Temple and Schur bounds for Cu₄Ni as a 5-site fragment of the triangular lattice

Sites 1, 3, 4, 5 are Cu²⁺ (s = 1/2); site 2 is Ni²⁺ (s = 1). H = Σ J Sᵢ·Sⱼ over 5 bonds (model values, cm⁻¹):
J = 100 on 1–3, 4–5
J = 40 on 2–5
J = −10 on 1–4, 3–4
Bound E(S), the lowest energy of total spin S, and find the ground state's spin.

Bounds are rounded outwards (lower ones down, upper ones up), and the terms of Schur's sum are rounded up. Errors and differences come from the printed numbers.

With S(…) summing spins, H is H₀ = 100 S₁·S₃ + 40 S(2,4)·S₅ plus V = −10 S₁·S₄ − 10 S₃·S₄ + 60 S₄·S₅. If S(1,3), S(2,4) and S(2,4,5) have spins a, b and c, H₀ has Kambe's levels ε = 50 a(a+1) − 20 b(b+1) + 20 c(c+1) − 90. Piece by piece,
  −10 S₁·S₄ ≥ −10×(1/2)×(1/2) = −2.5
  −10 S₃·S₄ ≥ −10×(1/2)×(1/2) = −2.5
  60 S₄·S₅ ≥ −60×(1/2)×(1/2 + 1) = −45
So V ≥ −2.5 − 2.5 − 45 = −50.

By Weyl, a sector's nth level is at least its nth ε − 50; ρ is this bound for n = 2. Its first Kambe state has ⟨H⟩ = η ≥ E, where each bond of V adds J × projection factors × the dot product of the groups it joins. V's squared elements w to other states follow from 6j symbols, and only nonzero ones are listed. Temple gives E ≥ η − Σw/(ρ − η) if η < ρ. The Schur complement gives E ≥ L if L < ρ and Σ w/(ε − 50 − L) ≤ η − L.

S = 1, 6 multiplets: (a, b, c) = (0, 3/2, 1) at ε = −125, (0, 1/2, 1) at −65, (1, 3/2, 1) at −25, (1, 1/2, 0) at −5, …
  η = −125 + 0 + 0 + 60×(1/3)×(−5/4) = −150, and ρ = −115.
  To (0, 1/2, 1) at −65: w = 60²×2/9 = 800
  Temple: E ≥ −150 − 800/35 ≥ −172.86.
  Schur: L = −165.77 works, as 800/50.77 ≤ 15.758 ≤ 15.77.

S = 0, 3 multiplets: (a, b, c) = (0, 1/2, 0) at ε = −105, (1, 3/2, 1) at −25, (1, 1/2, 1) at 35.
  η = −105 + 0 + 0 + 60×(−1/3)×(−3/4) = −90, and ρ = −75.
  Every w vanishes, so E = η.

S = 2, 4 multiplets: (a, b, c) = (0, 3/2, 2) at ε = −45, (1, 3/2, 1) at −25, (1, 1/2, 1) at 35, (1, 3/2, 2) at 55.
  η = −45 + 0 + 0 + 60×(1/3)×(3/4) = −30, and ρ = −75.
  Every w vanishes, so η is a level, but only E ≥ ρ follows.

Diagonalization certifies −158.9898 ≤ E(1) ≤ −158.9897. Errors from that upper end, relative to η − E ≈ −150 + 158.9897 = 8.9897, with Schur and Ritz keeping the lowest Kambe states exactly:
  Weyl: ≥ −175 (178%)
  Temple: ≥ −172.86 (154%)
  1 state: ≥ −165.77 (75%), ≤ −150 (100%)
  2 states: ≥ −158.9898 (<0.01%), ≤ −158.9897 (<0.01%)
Second-order perturbation theory, −150 − 800/60 ≈ −163.33, is too low by 48% of η − E.

For other spins Weyl gives E(3) ≥ 5 from (1, 3/2, 2). So S = 1 is lowest, by between −90 + 158.9897 = 68.9897 and −90 + 158.9898 = 68.9898 cm⁻¹.